Local energies for the spin-1/2 XXZ model on a graph of five sites and five bonds

The bonds ⟨ij⟩ are 1–2, 1–3, 2–4, 3–4, 4–5. H = Σ J [SᵢˣSⱼˣ + SᵢʸSⱼʸ + Δ SᵢᶻSⱼᶻ], in the sector whose total Sᶻ is N below its maximum. Enclose the lowest eigenvalue E₀ for
  (a) N = 2; J = 4; Δ = 1/2
  (b) N = 2; J = 4; Δ = −2

Bounds are rounded outwards (lower ones down, upper ones up). Percentages come from the rounded numbers as printed.

(a) Turn sites 1 and 4 by π about z, which reverses the sign of the transverse terms (Marshall). No off-diagonal element is positive, so by Perron–Frobenius some ground state is nonnegative and has every symmetry. Up to the site permutation (2 3), the amplitudes (with their weights) are ψ₁ on ↓↓↑↑↑ (2), ψ₂ on ↓↑↑↓↑ (1), ψ₃ on ↓↑↑↑↓ (1), ψ₄ on ↑↓↓↑↑ (1), ψ₅ on ↑↓↑↓↑ (2), ψ₆ on ↑↓↑↑↓ (2), ψ₇ on ↑↑↑↓↓ (1). The weight w counts the configurations that share an amplitude. H is symmetric for the squared norm Σ wψ², and ⟨H⟩ = Σ wψ(Hψ)/Σ wψ². On the amplitudes, H acts as
  (Hψ)₁ = (1/2)ψ₁ − 2ψ₂ − 2ψ₄
  (Hψ)₂ = −4ψ₁ − (5/2)ψ₂ − 2ψ₃ − 4ψ₅
  (Hψ)₃ = −2ψ₂ − (1/2)ψ₃ − 4ψ₆
  (Hψ)₄ = −4ψ₁ − (3/2)ψ₄ − 4ψ₅
  (Hψ)₅ = −2ψ₂ − 2ψ₄ − (1/2)ψ₅ − 2ψ₆
  (Hψ)₆ = −2ψ₃ − 2ψ₅ − (1/2)ψ₆ − 2ψ₇
  (Hψ)₇ = −4ψ₆ + (1/2)ψ₇
The row sums are −7/2, −25/2, −13/2, −19/2, −13/2, −13/2, −7/2, so E₀ ≥ −25/2 (Gershgorin).

For any positive ψ, the lowest level is a weighted average of the entry-by-entry ratios Hψ/ψ, as the overlap of ψ with that nonnegative ground state shows. So the least ratio is a lower bound (Barta), while ⟨H⟩ is an upper bound. ψ = (2, 5, 3, 3, 3, 2, 1) gives Hψ = (−15, −77/2, −39/2, −49/2, −43/2, −15, −15/2), with ratios of about −7.5, −7.7, −6.5, −8.17, −7.17, −7.5, −7.5. The least gives E₀ ≥ −49/6 ≥ −8.1667, and ⟨H⟩ = (−60 − 385/2 − 117/2 − 147/2 − 129 − 60 − 15/2)/(8 + 25 + 9 + 9 + 18 + 8 + 1) = −581/78 ≤ −7.4487.

ψ = (8, 19, 10, 13, 11, 7, 4) gives Hψ = (−60, −287/2, −71, −191/2, −167/2, −107/2, −26), with ratios of about −7.5, −7.55, −7.1, −7.35, −7.59, −7.64, −6.5. The least gives E₀ ≥ −107/14 ≥ −7.6429, and ⟨H⟩ = (−960 − 5453/2 − 710 − 2483/2 − 1837 − 749 − 104)/(128 + 361 + 100 + 169 + 242 + 98 + 16) = −4164/557 ≤ −7.4757.

ψ = (10, 24, 12, 16, 14, 9, 5) gives Hψ = (−75, −180, −90, −120, −105, −133/2, −67/2), with ratios of about −7.5, −7.5, −7.5, −7.5, −7.5, −7.39, −6.7. The least gives E₀ ≥ −15/2 = −7.5, and ⟨H⟩ = (−1500 − 4320 − 1080 − 1920 − 2940 − 1197 − 335/2)/(200 + 576 + 144 + 256 + 392 + 162 + 25) ≤ −7.4783.

Hence −7.5 ≤ E₀ ≤ −7.4783, a gap of 0.44% of the trial energy's depth below the best unsymmetrized configuration (at −5/2). Numerically (uncertified) E₀ ≈ −7.4802, so the lower bound has 91% of the slack.

(b) Now
  (Hψ)₁ = −2ψ₁ − 2ψ₂ − 2ψ₄
  (Hψ)₂ = −4ψ₁ + 10ψ₂ − 2ψ₃ − 4ψ₅
  (Hψ)₃ = −2ψ₂ + 2ψ₃ − 4ψ₆
  (Hψ)₄ = −4ψ₁ + 6ψ₄ − 4ψ₅
  (Hψ)₅ = −2ψ₂ − 2ψ₄ + 2ψ₅ − 2ψ₆
  (Hψ)₆ = −2ψ₃ − 2ψ₅ + 2ψ₆ − 2ψ₇
  (Hψ)₇ = −4ψ₆ − 2ψ₇
The row sums are −6, 0, −4, −2, −4, −4, −6, so E₀ ≥ −6.

ψ = (5, 3, 4, 3, 3, 4, 6) gives Hψ = (−22, −10, −14, −14, −14, −18, −28), with ratios of about −4.4, −3.33, −3.5, −4.67, −4.67, −4.5, −4.67. The least gives E₀ ≥ −14/3 ≥ −4.6667, and ⟨H⟩ = (−220 − 30 − 56 − 42 − 84 − 144 − 168)/(50 + 9 + 16 + 9 + 18 + 32 + 36) = −372/85 ≤ −4.3764.

ψ = (12, 7, 9, 8, 8, 11, 18) gives Hψ = (−54, −28, −40, −32, −36, −48, −80), with ratios of about −4.5, −4, −4.44, −4, −4.5, −4.36, −4.44. The least gives E₀ ≥ −9/2 = −4.5, and ⟨H⟩ = (−1296 − 196 − 360 − 256 − 576 − 1056 − 1440)/(288 + 49 + 81 + 64 + 128 + 242 + 324) = −185/42 ≤ −4.4047.

ψ = (58, 33, 43, 37, 38, 52, 86) gives Hψ = (−256, −140, −188, −162, −168, −230, −380), with ratios of about −4.41, −4.24, −4.37, −4.38, −4.42, −4.42, −4.42. The least gives E₀ ≥ −115/26 ≥ −4.4231, and ⟨H⟩ = (−29696 − 4620 − 8084 − 5994 − 12768 − 23920 − 32680)/(6728 + 1089 + 1849 + 1369 + 2888 + 5408 + 7396) ≤ −4.4061.

Hence −4.4231 ≤ E₀ ≤ −4.4061, a gap of 0.71% of the trial energy's depth below the best unsymmetrized configuration (at −2). Numerically E₀ ≈ −4.4063, so the lower bound has 99% of the slack.